Handy–Bessis bounds for the potential −0.5x⁶ − 0.6x⁴ on −2 < x < 2

A particle is held in −2 < x < 2 by hard walls, where ψ = 0. It has H = p² + V, with V = −0.5x⁶ − 0.6x⁴ and ħ = 2m = 1. Bound the lowest level, E₀.

Bounds, including derived ones, are rounded outwards (lower ones down, upper ones up). Widths and widening factors come from the printed numbers, and keep two significant digits.

The lowest state has no node, so μₜ = ∫xᵗψ dx are the moments of a positive measure. For a test function h, (H − E)h = R with
  R = −h″ + (−0.5x⁶ − 0.6x⁴ − E)h.
At E = E₀, ∫Rψ dx = −σh(−2) − σh(2), where σ = |ψ′| at x = 2. Taking h = xᵗ for even t gives
  −0.5μₜ₊₆ − 0.6μₜ₊₄ − Eμₜ − t(t − 1)μₜ₋₂ + 2σ·2ᵗ = 0
With μ₀ = 1, in terms of E, μ₂, μ₄ and μ₆,
  σ = 0.5E + 0.3μ₄ + 0.25μ₆
  μ₈ = −4 + 8E − 2Eμ₂ + 4.8μ₄ + 2.8μ₆
  μ₁₀ = 4.8 + 22.4E − 24μ₂ + 2.4Eμ₂ + 13.44μ₄ − 2Eμ₄ + 12.64μ₆
  μ₁₂ = −5.76 + 101.12E + 28.8μ₂ − 2.88Eμ₂ + 0.672μ₄ + 2.4Eμ₄ + 48.832μ₆ − 2Eμ₆
  μ₁₄ = (4320 + 249160E − 10000E² − 21600μ₂ + 2160Eμ₂ + 2500E²μ₂ + 191496μ₄ − 7800Eμ₄ + 53376μ₆ − 2000Eμ₆)/625

Their Hankel matrix must be positive, also when weighted by 4 − x². For instance,
  μ₄μ₈ − μ₆² = −4μ₄ + 8Eμ₄ − 2Eμ₂μ₄ + 4.8μ₄² + 2.8μ₄μ₆ − μ₆² ≥ 0
Where that fails, some h has R > 0 and is not negative at a wall, which the integral above forbids at E₀. At E = −4.7,
  h = x¹⁰ − 10x⁸ + 26x⁶ − 15x⁴ + 21x² + 28.4
  h″ = 90x⁸ − 560x⁶ + 780x⁴ − 180x² + 42
  R = −0.5x¹⁶ + 4.4x¹⁴ − 7x¹² − 3.4x¹⁰ − 138.5x⁸ + 655.4x⁶ − 867.54x⁴ + 278.7x² + 91.48
R is positive for −2 < x < 2, with minimum 6.2 at x ≈ ±1.09. As h > 0 too, the local energy E + R/h exceeds E, and E₀ > −4.7 (Barta).
At E = −3.75,
  h = −x¹⁶ + 16.5x¹⁴ − 97x¹² + 273x¹⁰ − 502x⁸ + 497x⁶ + 217x⁴ + 1354x² + 777
  h″ = −240x¹⁴ + 3003x¹² − 12804x¹⁰ + 24570x⁸ − 28112x⁶ + 14910x⁴ + 2604x² + 2708
  R = 0.5x²² − 7.65x²⁰ + 38.6x¹⁸ − 82.05x¹⁶ + 389.075x¹⁴ − 3314.05x¹² + 13421.05x¹⁰ − 27259.7x⁸ + 28774.85x⁶ − 14562.45x⁴ + 2473.5x² + 205.75
R is positive for −2 < x < 2, with minimum 7.9 at x ≈ ±1.74. Also h > 0, so E₀ > −3.75.
At E = −2.6,
  h = −x¹⁰ + 10x⁸ − 30x⁶ + 34x⁴ − 41x² + 4.3
  h″ = −90x⁸ + 560x⁶ − 900x⁴ + 408x² − 82
  R = 0.5x¹⁶ − 4.4x¹⁴ + 9x¹² − 1.6x¹⁰ + 116.1x⁸ − 615.55x⁶ + 985.82x⁴ − 514.6x² + 93.18
R is positive for −2 < x < 2, with minimum 3.4 at x ≈ ±1.57. Here h(2) = 0.3, and h changes sign at x ≈ ±0.339 and just inside the walls. Kept only where h < 0, so that hR < 0, the test function is a trial state of energy below E, so E₀ < −2.6.
At E = −3.67,
  h = x¹⁶ − 17x¹⁴ + 100x¹² − 278x¹⁰ + 531x⁸ − 565x⁶ − 220x⁴ − 1825x² − 891.6
  h″ = 240x¹⁴ − 3094x¹² + 13200x¹⁰ − 25020x⁸ + 29736x⁶ − 16950x⁴ − 2640x² − 3650
  R = −0.5x²² + 7.9x²⁰ − 39.8x¹⁸ + 82.67x¹⁶ − 401.09x¹⁴ + 3424.9x¹² − 13771.26x¹⁰ + 28013.27x⁸ − 30268.75x⁶ + 16677.56x⁴ − 4057.75x² + 377.828
R is positive for −2 < x < 2, with minimum 9.3 at x ≈ ±1.53. Here h(2) = 0.4, and h changes sign just inside the walls, so E₀ < −3.67.
The table has the best bounds found as more moments are used, each with an exactly checked h. Diagonalization guides the search for E. The interval's width is relative to the first excitation energy, E₁ − E₀ ≈ 0.0606.

moments up to | largest parity block | E₀ | width | seconds
x⁶ | 2 | ≥ −41.780 | — | 0.03
x⁸ | 3 | ≥ −27.030 | — | 0.03
x¹⁰ | 3 | [−11.368, 0.619] | 200 | 0.03
x¹² | 4 | [−5.540, 0.355] | 97 | 0.03
x¹⁴ | 4 | [−5.527, −0.843] | 77 | 0.03
x¹⁶ | 5 | [−4.392, −2.918] | 24 | 0.04
x²⁰ | 6 | [−3.823, −3.624] | 3.3 | 0.04
x²⁴ | 7 | [−3.7035, −3.6997] | 0.063 | 0.06
x²⁸ | 8 | [−3.70203, −3.70117] | 0.014 | 0.07
x³² | 9 | [−3.701661, −3.701647] | 2.3×10⁻⁴ | 0.1
x⁴⁰ | 11 | [−3.701652492, −3.701652459] | 5.4×10⁻⁷ | 0.2

With moments up to x²⁰: leaving out the matrix weighted by 4 − x² widens the interval to [−3.996, −3.624], by a factor of 1.9.

E₀ is concave in the coefficient of x⁶ in V, with slope ⟨x⁶⟩. The same method gives E₀ ≥ −3.782766397 at −0.506 and E₀ ≥ −3.621295095 at −0.494. The chords to E₀ ≤ −3.701652459 at −0.5 put ⟨x⁶⟩ in [13.39, 13.52], and diagonalization gives 13.46.

Let E* be the lowest level for odd states. With test functions x h, and now μₜ = ∫xᵗ x ψ dx and σ = x |ψ′| at x = 2,
  R = −h″ − 2x⁻¹h′ + (−0.5x⁶ − 0.6x⁴ − E)h
  −0.5μₜ₊₆ − 0.6μₜ₊₄ − Eμₜ − t(t + 1)μₜ₋₂ + 2σ·2ᵗ = 0
  σ = 0.5E + 0.3μ₄ + 0.25μ₆
  μ₈ = −12 + 8E − 2Eμ₂ + 4.8μ₄ + 2.8μ₆
  μ₁₀ = 14.4 + 22.4E − 40μ₂ + 2.4Eμ₂ + 13.44μ₄ − 2Eμ₄ + 12.64μ₆
At E = −3.73,
  h = −x¹⁴ + 19x¹² − 120x¹⁰ + 336x⁸ − 600x⁶ + 710x⁴ + 326x² + 1161
  h′ = −14x¹³ + 228x¹¹ − 1200x⁹ + 2688x⁷ − 3600x⁵ + 2840x³ + 652x
  h″ = −182x¹² + 2508x¹⁰ − 10800x⁸ + 18816x⁶ − 18000x⁴ + 8520x² + 652
  R = 0.5x²⁰ − 8.9x¹⁸ + 48.6x¹⁶ − 99.73x¹⁴ + 379.27x¹² − 3406.6x¹⁰ + 13864.28x⁸ − 27206.1x⁶ + 27151.7x⁴ − 12984.02x² + 2374.53
R is positive for −2 < x < 2, with minimum 4.9 at x ≈ ±1.71. Also h > 0, so E* > −3.73.
At E = −3.5,
  h = −x¹² + 60x⁸ − 213x⁶ + 340x⁴ − 680x² − 350
  h′ = −12x¹¹ + 480x⁷ − 1278x⁵ + 1360x³ − 1360x
  h″ = −132x¹⁰ + 3360x⁶ − 6390x⁴ + 4080x² − 1360
  R = 0.5x¹⁸ + 0.6x¹⁶ − 30x¹⁴ + 67x¹² + 113.8x¹⁰ + 346x⁸ − 4482.5x⁶ + 10346x⁴ − 9180x² + 2855
R is positive for −2 < x < 2, with minimum 10 at x ≈ ±1.85. Here h(2) = 2, and h changes sign just inside the walls, so E* < −3.5.
Moments up to x⁴⁰ put E* in [−3.641058107, −3.641058090], and E* − E₀ in [0.060594352, 0.060594402].